From DQG towards DQG+T1+T2, one inequality at a time: AsH₄⁺ with As–H at 2.5 Å, (8e, 8o)

The model geometry is Td, with these bond lengths in Å: each As–H 1.49. From there As–H1, As–H2, As–H3 and As–H4 are set to 2.5 Å, the pieces moving rigidly. H is the Coulomb Hamiltonian of 8 electrons in the 8 natural orbitals of a ¹A₁ CASSCF/cc-pVDZ solution, with 14 inner orbitals (7 a₁, 1 a₂, 3 b₁, 3 b₂) kept full. This finite model is defined by its integrals in double precision, and its lower bounds say nothing about the continuum.

Orbitals (C2v labels; main atomic weights):
1 (a₁): As 4s
2 (a₁): σ(As–H); H 1s 54%, As 4p 46%
3 (b₁): σ(As–H1, As–H2); H1/H2 1s 54%, As 4p 46%
4 (b₂): σ(As–H3, As–H4); H3/H4 1s 54%, As 4p 46%
5 (a₁): σ*(As–H); H 1s 94%
6 (a₁): σ*(As–H); As 4p 53%, H 1s 46%
7 (b₁): σ*(As–H1, As–H2); As 4p 53%, H1/H2 1s 46%
8 (b₂): σ*(As–H3, As–H4); As 4p 53%, H3/H4 1s 46%

The determinant Φ with occupations |22220000⟩ lies at −2235.6841 hartree. E is H's lowest singlet eigenvalue, in millihartree (mEh) from there, and −E will be called the correlation energy. Starting from the DQG lower bound, how much does each short violated inequality of type T1 or T2 buy?

Energy bounds are rounded outwards (lower ones down, upper ones up). The gaps and percentages that follow come from the printed numbers.

⟨H⟩ is linear in the one- and two-electron density matrices (the moments), so its minimum under conditions that every state obeys is a lower bound, here certified in interval arithmetic. The minimizing moments are called the optimum. With annihilators a, occupations n = a†a and their total N, ⟨B†B⟩ ≥ 0 for any linear combination B of monomials aa (D), a†a† (Q) or a†a (G). For aaa (T1) or a†aa (T2), the three-electron terms cancel in ⟨B†B + BB†⟩ ≥ 0. The moments are spin-invariant, and obey the sum rules ⟨X(N − 8)⟩ = ⟨XS_z⟩ = 0 for X = 1 or a†a.

Full CI (492 ¹A₁ functions) gives a state Ψ with the leading weights |22220000⟩ 0.537, |21121010⟩ 0.051, |21211001⟩ 0.051, |22202000⟩ 0.031, |22022000⟩ 0.031, |20222000⟩ 0.031 and occupations 1.966, 1.642, 1.642, 1.642, 0.492, 0.206, 0.206, 0.206. With such a weight, Φ may lie well above the Hartree–Fock determinant, which would make relative gaps look smaller. Another singlet lies only about 59 mEh higher, so an optimum may resemble a mixture of states more than Ψ. Ψ proves E ≤ −236.64 and is numerically exact, so a lower bound's gap to that is its own slack. DQG gives E ≥ −268.6, a gap of 14% of the correlation energy, and DQG+T1+T2 gives E ≥ −239.35 (1.1%, in 1.8 s). Each step below finds a few monomials that expose a violation in the last optimum, imposes the condition on all their combinations (a small block of its matrix), and minimizes again. Progress is given as a share of the way from DQG to DQG+T1+T2. Moments are uncertified, and those of the DQG optimum include the occupations 1.915, 1.647, 1.647, 1.647, 0.485, 0.220, 0.220, 0.220.

Step 1. The optimum violates T1 on orbitals 2 [σ(As–H)] and 5, 6 [σ*(As–H)]. Take B₁ = a₆↑a₅↓a₅↑ and B₂ = a₆↑a₂↓a₂↑ (braces are anticommutators).
rounded mean of | Ψ | DQG
{B₁†, B₁} = n₅↑n₅↓n₆↑ + (1−n₅↑)(1−n₅↓)(1−n₆↑) = 1 − n₅↑ − n₅↓ − n₆↑ + n₅↑n₅↓ + n₅↑n₆↑ + n₅↓n₆↑ | 0.620 | 0.628
{B₂†, B₂} = n₂↑n₂↓n₆↑ + (1−n₂↑)(1−n₂↓)(1−n₆↑) | 0.098 | 0.010
{B₁†, B₂} = [n₆↑ + (1−n₆↑)]a†₅↑a†₅↓a₂↓a₂↑ = a†₅↑a†₅↓a₂↓a₂↑ | −0.153 | −0.188
In the last column the cross term's size exceeds the Cauchy–Schwarz limit √(0.628×0.010) = 0.079. For B = B₁ + 3B₂, ⟨B†B + BB†⟩ = 0.628 + 9×0.010 − 6×0.188 = −0.410, against 0.584 in Ψ. Then E ≥ −268.4, up by 0.2, and 0.7% of the way.

Step 2. The optimum violates T1 on orbitals 2 [σ(As–H)], 3 [σ(As–H1, As–H2)], 5, 6 [σ*(As–H)] and 7 [σ*(As–H1, As–H2)]. Take B₁ = a₇↑a₆↑a₃↑ and B₂ = a₆↑a₅↑a₂↑.
rounded mean of | Ψ | after step 1
{B₁†, B₁} = n₃↑n₆↑n₇↑ + (1−n₃↑)(1−n₆↑)(1−n₇↑) = 1 − n₃↑ − n₆↑ − n₇↑ + n₃↑n₆↑ + n₃↑n₇↑ + n₆↑n₇↑ | 0.070 | 0.070
{B₂†, B₂} = n₂↑n₅↑n₆↑ + (1−n₂↑)(1−n₅↑)(1−n₆↑) | 0.052 | −0.004
{B₁†, B₂} = −[n₆↑ + (1−n₆↑)]a†₃↑a†₇↑a₅↑a₂↑ = −a†₃↑a†₇↑a₅↑a₂↑ | 0.036 | 0.033
The last column's −0.004 for B₂ is already impossible, and the cross term makes it worse. For B = B₁ − 2B₂, ⟨B†B + BB†⟩ = 0.070 − 4×0.004 − 4×0.033 = −0.078, against 0.134 in Ψ. Then E ≥ −268.3, up by 0.1, and 1.0% of the way.

Step 3. The optimum violates T2 on orbitals 1 [As 4s] and 5 [σ*(As–H)]. For B = a†₁↓a₅↑a₁↑, {B†, B} = n₁↑(1−n₁↓)n₅↑ + (1−n₁↑)n₁↓(1−n₅↑) = n₁↓ − n₁↑n₁↓ + n₁↑n₅↑ − n₁↓n₅↑ has the mean 0.005 in Ψ, but −0.010 in that optimum. Then E ≥ −268.2, up by 0.1, and 1.4% of the way.

Step 4. The optimum violates T1 on orbitals 3 [σ(As–H1, As–H2)], 4 [σ(As–H3, As–H4)], 7 [σ*(As–H1, As–H2)] and 8 [σ*(As–H3, As–H4)]. Take B₁ = a₈↑a₃↓a₃↑, B₂ = a₇↑a₄↑a₃↓ and B₃ = a₇↑a₄↓a₃↑.
rounded mean of | Ψ | after step 3
{B₁†, B₁} = n₃↑n₃↓n₈↑ + (1−n₃↑)(1−n₃↓)(1−n₈↑) = 1 − n₃↑ − n₃↓ − n₈↑ + n₃↑n₃↓ + n₃↑n₈↑ + n₃↓n₈↑ | 0.182 | 0.139
{B₂†, B₂} = n₃↓n₄↑n₇↑ + (1−n₃↓)(1−n₄↑)(1−n₇↑) | 0.050 | 0.019
{B₃†, B₃} = n₃↑n₄↓n₇↑ + (1−n₃↑)(1−n₄↓)(1−n₇↑) | 0.044 | 0.012
{B₁†, B₂} = −[n₃↓ + (1−n₃↓)]a†₃↑a†₈↑a₇↑a₄↑ = −a†₃↑a†₈↑a₇↑a₄↑ | 0.001 | 0.042
{B₁†, B₃} = [n₃↑ + (1−n₃↑)]a†₃↓a†₈↑a₇↑a₄↓ = a†₃↓a†₈↑a₇↑a₄↓ | 0.004 | −0.045
{B₂†, B₃} = [n₇↑ + (1−n₇↑)]a†₃↓a†₄↑a₄↓a₃↑ = a†₃↓a†₄↑a₄↓a₃↑ | −0.004 | 0.012
For B = B₁ − 2B₂ + 2B₃, the last column gives ⟨B†B + BB†⟩ = 0.139 + 4×0.019 + 4×0.012 − 4×0.042 − 4×0.045 − 8×0.012 = −0.181, against 0.602 in Ψ. Then E ≥ −268.1, up by 0.1, and 1.7% of the way.

Step 5. The optimum violates T1 on orbitals 4 [σ(As–H3, As–H4)], 5, 6 [σ*(As–H)] and 8 [σ*(As–H3, As–H4)]. Take B₁ = a₈↑a₆↑a₄↑ and B₂ = a₈↑a₅↑a₄↑.
rounded mean of | Ψ | after step 4
{B₁†, B₁} = n₄↑n₆↑n₈↑ + (1−n₄↑)(1−n₆↑)(1−n₈↑) = 1 − n₄↑ − n₆↑ − n₈↑ + n₄↑n₆↑ + n₄↑n₈↑ + n₆↑n₈↑ | 0.070 | 0.064
{B₂†, B₂} = n₄↑n₅↑n₈↑ + (1−n₄↑)(1−n₅↑)(1−n₈↑) | 0.027 | 0.003
{B₁†, B₂} = [n₄↑n₈↑ − (1−n₄↑)(1−n₈↑)]a†₆↑a₅↑ = −(1 − n₄↑ − n₈↑)a†₆↑a₅↑ | −0.036 | −0.030
In the last column the cross term's size exceeds the Cauchy–Schwarz limit √(0.064×0.003) = 0.014. For B = B₁ + 2B₂, ⟨B†B + BB†⟩ = 0.064 + 4×0.003 − 4×0.030 = −0.044, against 0.034 in Ψ. Then E ≥ −268.1, with no visible gain.

Step 6. The optimum violates T1 on orbitals 3 [σ(As–H1, As–H2)], 5, 6 [σ*(As–H)] and 7 [σ*(As–H1, As–H2)]. Take B₁ = a₇↑a₆↑a₃↑ and B₂ = a₇↑a₅↑a₃↑.
rounded mean of | Ψ | after step 5
{B₁†, B₁} = n₃↑n₆↑n₇↑ + (1−n₃↑)(1−n₆↑)(1−n₇↑) = 1 − n₃↑ − n₆↑ − n₇↑ + n₃↑n₆↑ + n₃↑n₇↑ + n₆↑n₇↑ | 0.070 | 0.060
{B₂†, B₂} = n₃↑n₅↑n₇↑ + (1−n₃↑)(1−n₅↑)(1−n₇↑) | 0.027 | 0.002
{B₁†, B₂} = [n₃↑n₇↑ − (1−n₃↑)(1−n₇↑)]a†₆↑a₅↑ = −(1 − n₃↑ − n₇↑)a†₆↑a₅↑ | 0.036 | 0.028
In the last column the cross term's size exceeds the Cauchy–Schwarz limit √(0.060×0.002) = 0.011. For B = B₁ − 2B₂, ⟨B†B + BB†⟩ = 0.060 + 4×0.002 − 4×0.028 = −0.044, against 0.034 in Ψ. Then E ≥ −268.0, up by 0.1, and 2.1% of the way.

Step 7. The optimum violates T2 on orbitals 2 [σ(As–H)], 3 [σ(As–H1, As–H2)], 4 [σ(As–H3, As–H4)], 5 [σ*(As–H)], 7 [σ*(As–H1, As–H2)] and 8 [σ*(As–H3, As–H4)]. Take B₁ = a†₂↓a₈↑a₅↑, B₂ = a†₇↓a₈↑a₃↑ and B₃ = a†₈↓a₈↑a₄↑.
rounded mean of | Ψ | after step 6
{B₁†, B₁} = (1−n₂↓)n₅↑n₈↑ + n₂↓(1−n₅↑)(1−n₈↑) = n₂↓ − n₂↓n₅↑ − n₂↓n₈↑ + n₅↑n₈↑ | 0.640 | 0.668
{B₂†, B₂} = n₃↑(1−n₇↓)n₈↑ + (1−n₃↑)n₇↓(1−n₈↑) | 0.136 | 0.096
{B₃†, B₃} = n₄↑n₈↑(1−n₈↓) + (1−n₄↑)(1−n₈↑)n₈↓ | 0.051 | 0.042
{B₁†, B₂} = [n₈↑ + (1−n₈↑)]a†₅↑a†₇↓a₃↑a₂↓ = a†₅↑a†₇↓a₃↑a₂↓ | 0.107 | 0.096
{B₁†, B₃} = [n₈↑ + (1−n₈↑)]a†₅↑a†₈↓a₄↑a₂↓ = a†₅↑a†₈↓a₄↑a₂↓ | −0.107 | −0.097
{B₂†, B₃} = −[n₈↑ + (1−n₈↑)]a†₃↑a†₈↓a₇↓a₄↑ = −a†₃↑a†₈↓a₇↓a₄↑ | −0.004 | 0.048
For B = B₁ − 2B₂ + 3B₃, the last column gives ⟨B†B + BB†⟩ = 0.668 + 4×0.096 + 9×0.042 − 4×0.096 − 6×0.097 − 12×0.048 = −0.112, against 0.621 in Ψ. Then E ≥ −268.0, with no visible gain.

Step 8. The optimum violates T1 on orbitals 1 [As 4s], 2 [σ(As–H)] and 6 [σ*(As–H)]. Take B₁ = a₂↓a₂↑a₁↑ and B₂ = a₆↓a₆↑a₁↑.
rounded mean of | Ψ | after step 7
{B₁†, B₁} = n₁↑n₂↑n₂↓ + (1−n₁↑)(1−n₂↑)(1−n₂↓) = 1 − n₁↑ − n₂↑ − n₂↓ + n₁↑n₂↑ + n₁↑n₂↓ + n₂↑n₂↓ | 0.717 | 0.756
{B₂†, B₂} = n₁↑n₆↑n₆↓ + (1−n₁↑)(1−n₆↑)(1−n₆↓) | 0.035 | 0.041
{B₁†, B₂} = [n₁↑ + (1−n₁↑)]a†₂↑a†₂↓a₆↓a₆↑ = a†₂↑a†₂↓a₆↓a₆↑ | −0.090 | −0.195
In the last column the cross term's size exceeds the Cauchy–Schwarz limit √(0.756×0.041) = 0.176. For B = B₁ + 4B₂, ⟨B†B + BB†⟩ = 0.756 + 16×0.041 − 8×0.195 = −0.148, against 0.557 in Ψ. Then E ≥ −268.0, with no visible gain.

Some later steps, taken in the same way:
step | type | the block's lowest eigenvalue | E ≥ | of the way | gap over −E
10 | T2 | −0.010 | −267.8 | 2.7% | 13%
15 | T2 | −0.0058 | −267.5 | 3.8% | 13%
20 | T1 | −0.013 | −267.0 | 5.5% | 13%
30 | T1 | −0.0043 | −266.5 | 7.2% | 13%
40 | T1 | −0.0080 | −265.1 | 12% | 12%

At step 10, withdrawing the block of step 1, 2, 3, 4, 5, 6, 7 or 8 would cost 0.2, under 0.1, 0.2, under 0.1, 0.1, 0.1, 0.1 or 0.1 mEh. After step 40, the whole matrices still have an eigenvalue of −0.044 in T1 and −0.071 in T2.